Two-sided bounds on the three lowest Pᵉ levels of charges −2/3, −1/3, +2 with masses 1, 4, ∞

Particles 1, 2 and 3 have charges −2/3, −1/3, +2 and masses 1, 4, ∞, and move in continuous space. With ħ = 1,
H = p₁²/2 + p₂²/8 − 4/(3r₁) − 2/(3r₂) + 2/(9r₁₂),
where r₁ and r₂ are measured from particle 3.
The Pᵉ sector has L = 1 and even parity. It has no s orbitals, so its continuum starts at E∞ = −2/9, the 2p energy of the pair (1, 3). The pair (2, 3) has the same energy. Enclose its lowest levels E₁ ≤ E₂ ≤ E₃, relative to the binding energies Bₖ = E∞ − Eₖ.

Bounds and the final ranges are rounded outwards (lower ends down, upper ends up). Gaps, shortfalls and percentages in the text come from the printed numbers, unless stated otherwise.

Dropping the repulsion. Removing the positive term 2/(9r₁₂) lowers every level and leaves the hydrogenic energies −8/(9n₁²) − 8/(9n₂²), of which those with both particles above 2p lie in the continuum. So E₁ ≥ −0.4445 (2p2p), E₂ ≥ −0.3210 (2p3p), E₃ ≥ −0.3210 (3p2p) and E₄ ≥ −0.2778 (2p4p). Particle 1's orbital is named first, and the two are coupled to L = 1. The radial functions begin 2p ∝ r₁ exp(−(2/3)r₁), 3p ∝ r₁(1 − (2/9)r₁) exp(−(4/9)r₁), 2p ∝ r₂ exp(−(4/3)r₂), 3p ∝ r₂(1 − (4/9)r₂) exp(−(8/9)r₂) and 4p ∝ r₂(1 − (2/3)r₂ + (4/45)r₂²) exp(−(2/3)r₂).

Bazley's projection. Part of the repulsion can be put back: summed over the lowest j of these states, Cauchy–Schwarz gives 1/r₁₂ ≥ Σ |m⟩(D⁻¹)ₘₙ⟨n| with Dₘₙ = ⟨m|r₁₂|n⟩. For 2p2p, 2p3p, 3p2p and 2p4p,
D ≈ [4.25, −0.365, −1.22, −0.131; −0.365, 6.12, −0.0666, −1.12; −1.22, −0.0666, 9.61, −0.0273; −0.131, −1.12, −0.0273, 9.52],
(2/9)D⁻¹ ≈ [0.0546, 0.00355, 0.00696, 0.00119; 0.00355, 0.0373, 7.22e-4, 0.00444; 0.00696, 7.22e-4, 0.0240, 2.50e-4; 0.00119, 0.00444, 2.50e-4, 0.0239],
whose diagonal keeps 87%, 88%, 81% and 86% of their mean repulsions 0.0628, 0.0424, 0.0298 and 0.0278. Adding such a matrix, unrounded, to the j energies and diagonalizing gives the bounds below, for some of the j tried. States left out keep their energies, and are named in brackets where they set a bound.
j | up to | E₁ ≥ | E₂ ≥ | E₃ ≥ | E₄ ≥
1 | 2p2p | −0.3922 | −0.3210 (2p3p) | −0.3210 (3p2p) | −0.2778 (2p4p)
2 | 2p3p | −0.3920 | −0.3210 (3p2p) | −0.2844 | −0.2778 (2p4p)
3 | 3p2p | −0.3906 | −0.2966 | −0.2843 | −0.2778 (2p4p)
4 | 2p4p | −0.3905 | −0.2966 | −0.2841 | −0.2778 (4p2p)
5 | 4p2p | −0.3901 | −0.2958 | −0.2841 | −0.2636
18 | 2p11p | −0.3897 | −0.2952 | −0.2840 | −0.2629

Temple and Lehmann. Take the bound on E₄ as ρ = −0.2629. No level lies between E₃ and ρ, so (H − E₃)(H + 0.2629) ≥ 0. Any ψ with ⟨H⟩ < −0.2629 and variance σ² then gives E₃ ≥ ⟨H⟩ − σ²/(−0.2629 − ⟨H⟩). Temple's bound uses the third Rayleigh–Ritz function, and Lehmann's the function that maximizes the right-hand side, among
ψ = AP(Ω) exp(−0.667r₁ − 0.75r₂) + AP(Ω − 1) exp(−0.47r₁ − 1.3r₂) + AP(Ω − 2) exp(−1.5r₁ − 1.5r₂),
where wⱼ = xⱼ + iyⱼ, A = w₁z₂ − z₁w₂, and each P(n) is any polynomial of degree n in r₁, r₂, r₁₂ (absent for n < 0). For φ = A exp(−0.667r₁ − 0.75r₂), with θᵢ the angle at particle i,
Hφ/φ ≈ −0.292757 + 6.67e-4/r₁ − 7/(24r₂) + 2/(9r₁₂),
[H, r₁₂]φ/φ ≈ −2.5/r₁₂ + 0.667 cos θ₁ + 0.1875 cos θ₂,
so a factor 1 + (4/45)r₁₂ cancels φ's pole at r₁₂ = 0. The table gives the Ritz upper bound, that function's variance, the two lower bounds, and the gap from Lehmann to Ritz.
Ω | terms | Ritz | σ² | Temple | Lehmann | gap/B₃ | seconds
1 | 5 | −0.247 | 0.00817 | – | – | – | 0.02
2 | 15 | −0.280809 | 6.80e-5 | −0.2847 | −0.2823 | 0.025 | 0.03
3 | 34 | −0.2810673 | 8.77e-6 | −0.28156 | −0.28124 | 0.0029 | 0.08
4 | 65 | −0.2810895 | 2.24e-6 | −0.28122 | −0.281113 | 4.0e-4 | 0.2
5 | 111 | −0.2810918 | 1.17e-7 | −0.2810983 | −0.2810944 | 4.4e-5 | 0.6
6 | 175 | −0.281091953 | 1.38e-8 | −0.28109272 | −0.28109224 | 4.9e-6 | 2
7 | 260 | −0.2810919585 | 1.14e-9 | −0.281092022 | −0.281091995 | 6.2e-7 | 4
Up to Ω = 1 the Ritz value exceeds −0.2629, so no lower bound is given. Interval arithmetic certifies −0.281091995 ≤ E₃ ≤ −0.2810919585, and the upper bound gives the scale B₃ ≈ 0.05887.

A certificate of 10 terms:
ψ = (1 − 0.5r₂ − 0.085r₁ + 0.021r₁r₂ − 0.013r₂r₁₂ − 0.0013r₁r₂r₁₂ + 0.00045r₂r₁₂²) A exp(−0.667r₁ − 0.75r₂) + (0.69 + 0.1r₁₂ − 0.014r₁r₁₂) A exp(−0.47r₁ − 1.3r₂)
has ⟨H⟩ ≈ −0.281126 and σ² ≈ 1.29e-5. Subtracting 1.29e-5/0.018226 gives E₃ ≥ −0.28184, which is 0.013 B₃ short of the upper bound. Refitting without each term in turn, with unrounded coefficients, multiplies the shortfall by 16, 33, 4.0, 3.0, 3.3, 1.9, 1.3, 5.9, 4.1, 2.8.

Uncertified moments of three trial functions for E₃, where a cusp is the mean logarithmic slope of ψ/A at contact:
function | Ritz, Ω = 2 | Lehmann, Ω = 2 | Ritz, Ω = 7
⟨r₁⟩ | 4.129 | 3.903 | 4.128
⟨r₂⟩ | 5.326 | 5.600 | 5.321
⟨r₁₂⟩ | 7.086 | 7.093 | 7.079
⟨1/r₁₂⟩ | 0.1685 | 0.1635 | 0.1661
cusp in r₁ (Kato's value: −2/3) | −0.6556 | −0.6647 | −0.6668
cusp in r₂ (Kato's value: −4/3) | −1.355 | −1.347 | −1.333
cusp in r₁₂ (Kato's value: 4/45) | 0.0270 | 0.0398 | 0.0881

Level 2. The lower bound on E₃, rounded down, now serves as ρ = −0.2811, with
ψ = AP(Ω) exp(−0.667r₁ − 0.59r₂) + AP(Ω − 1) exp(−0.37r₁ − 1.3r₂) + AP(Ω − 2) exp(−1.3r₁ − 1.3r₂). Its first term has Hφ/φ ≈ −0.265957 + 6.67e-4/r₁ − 0.372/r₂ + 2/(9r₁₂).
Ω | terms | Ritz | σ² | Temple | Lehmann | gap/B₂ | seconds
1 | 5 | −0.28346 | 4.78e-4 | −0.49 | −0.39 | 1.5 | 0.02
2 | 15 | −0.29321 | 6.36e-5 | −0.2985 | −0.2954 | 0.031 | 0.04
3 | 34 | −0.293348 | 9.76e-6 | −0.29415 | −0.29347 | 0.0017 | 0.1
4 | 65 | −0.2933553 | 1.26e-6 | −0.29346 | −0.2933649 | 1.3e-4 | 0.4
5 | 111 | −0.2933558 | 1.105e-7 | −0.2933649 | −0.2933582 | 3.4e-5 | 0.8
6 | 175 | −0.29335587 | 1.25e-8 | −0.2933569 | −0.29335643 | 7.9e-6 | 2
7 | 260 | −0.29335588 | 2.24e-9 | −0.29335607 | −0.29335600 | 1.7e-6 | 5
So −0.29335600 ≤ E₂ ≤ −0.29335588, and the upper bound gives the scale B₂ ≈ 0.07113.

A certificate of 9 terms:
ψ = (r₂ + 0.246r₁₂ − 0.106r₂² − 0.0237r₂r₁₂ + 0.00395r₂³) A exp(−0.667r₁ − 0.59r₂) + (9.12 − 0.879r₂ − 2.34r₁ + 0.12r₁r₂) A exp(−0.37r₁ − 1.3r₂)
has ⟨H⟩ ≈ −0.292156 and σ² ≈ 2.33e-5. Subtracting 2.33e-5/0.011056 gives E₂ ≥ −0.29427, which is 0.013 B₂ short of the upper bound. Refitted without each term in turn, the shortfall grows by factors of 5.2, 4.2, 1.5, 1.7, 1.1, 15, 3.0, 98, 4.1.

Where the slack in E₂ is. By quadrature, each range of the larger distance holds these shares of the Ritz function's probability and variance:
max(r₁, r₂) | probability at Ω = 5 | σ² at Ω = 2 | σ² at Ω = 5
below 2 | 1.2% | 17.2% | 15.8%
2 to 4 | 8.1% | 37.8% | 51.1%
4 to 10 | 31.7% | 29.2% | 27.8%
10 to 30 | 59.0% | 15.8% | 5.0%
above 30 | < 0.1% | < 0.1% | 0.3%

Level 1. The lower bound on E₂, rounded down, now serves as ρ = −0.2934, with
ψ = AP(Ω) exp(−0.667r₁ − 1.4r₂) + AP(Ω − 1) exp(−2.4r₁ − 2.4r₂). Its first term has Hφ/φ ≈ −0.46744 + 6.67e-4/r₁ + 1/(30r₂) + 2/(9r₁₂).
Ω | terms | Ritz | σ² | Temple | Lehmann | gap/B₁ | seconds
0 | 1 | −0.3803 | 0.00137 | −0.397 | −0.397 | 0.10 | 0.02
1 | 5 | −0.38498 | 1.36e-4 | −0.3865 | −0.38554 | 0.0034 | 0.03
2 | 14 | −0.38516719 | 7.97e-6 | −0.385255 | −0.385216 | 3.0e-4 | 0.05
3 | 30 | −0.38517243 | 6.96e-7 | −0.3851801 | −0.3851774 | 3.0e-5 | 0.1
4 | 55 | −0.38517272 | 9.80e-8 | −0.3851738 | −0.38517333 | 3.7e-6 | 0.2
6 | 140 | −0.3851727516 | 1.75e-9 | −0.385172771 | −0.3851727600 | 5.2e-8 | 2
So −0.3851727600 ≤ E₁ ≤ −0.3851727516, and the upper bound gives the scale B₁ ≈ 0.1630.

A certificate of 8 terms:
ψ = (1 + 0.09r₂ + 0.089r₁₂ + 0.017r₂² − 0.0095r₁r₂ + 0.0098r₁² − 0.0041r₁₂² + 0.0018r₁r₂r₁₂) A exp(−0.667r₁ − 1.4r₂)
has ⟨H⟩ ≈ −0.3851488 and σ² ≈ 7.74e-6. Subtracting 7.74e-6/0.0917488 gives E₁ ≥ −0.385234, which is 3.8e-4 B₁ short of the upper bound. Refitted without each term in turn, the shortfall grows by factors of 230, 5.3, 26, 1.9, 2.0, 6.0, 2.5, 2.4.

Lehmann's bound on E₁ at Ω = 4, with other proved values of ρ, each rounded down, and its shortfall from the upper bound −0.3851727516:
level that ρ bounds, and how | ρ | E₁ ≥ | shortfall/B₁
E₂, no repulsion | −0.321 | −0.38517360 | 5.2e-6
E₂, Bazley, j = 18 | −0.2952 | −0.38517335 | 3.7e-6
E₂, as above | −0.2934 | −0.38517333 | 3.5e-6
Taking E∞ for ρ, as if no level lay between, would return −0.29, which exceeds the upper bound and is false.

Bazley's slack. At j = 18, with an eigenvector of about 0.995 2p2p − 0.088 3p2p − 0.034 2p3p − 0.025 4p2p + …, the bound E₁ ≥ −0.3897 falls short of the best upper bound by 0.028 B₁. By the unrounded bounds, adding the single state 3p3p recovers 0.46% of the shortfall, 3d3d 3.8%, 3p4p 0.066%, 3d4d 0.60%, 4p3p 0.065% and 4d3d 0.61%. These gains needn't add, and these states together recover 7.0%.

What follows. Far out, particle 2 feels −4/(9r) and has reduced mass 4, so B = 0.395061728…/ν² defines an effective quantum number ν. Particle 1 doesn't stay in its 2p orbital, of mean radius 3.75, in E₂ (⟨r₁⟩ ≈ 10.7), so ν isn't given there. The last 3 columns show how far each lower bound falls short of the best upper one, divided by that level's scale.
k | Bₖ | ν | no repulsion | Bazley | Lehmann
1 | 0.1629505293 to 0.1629505378 | 1.557 to 1.558 | 0.36 | 0.028 | 5.2e-8
2 | 0.07113365 to 0.07113378 | – | 0.39 | 0.026 | 1.7e-6
3 | 0.0588697362 to 0.0588697728 | 2.590 to 2.591 | 0.68 | 0.049 | 6.2e-7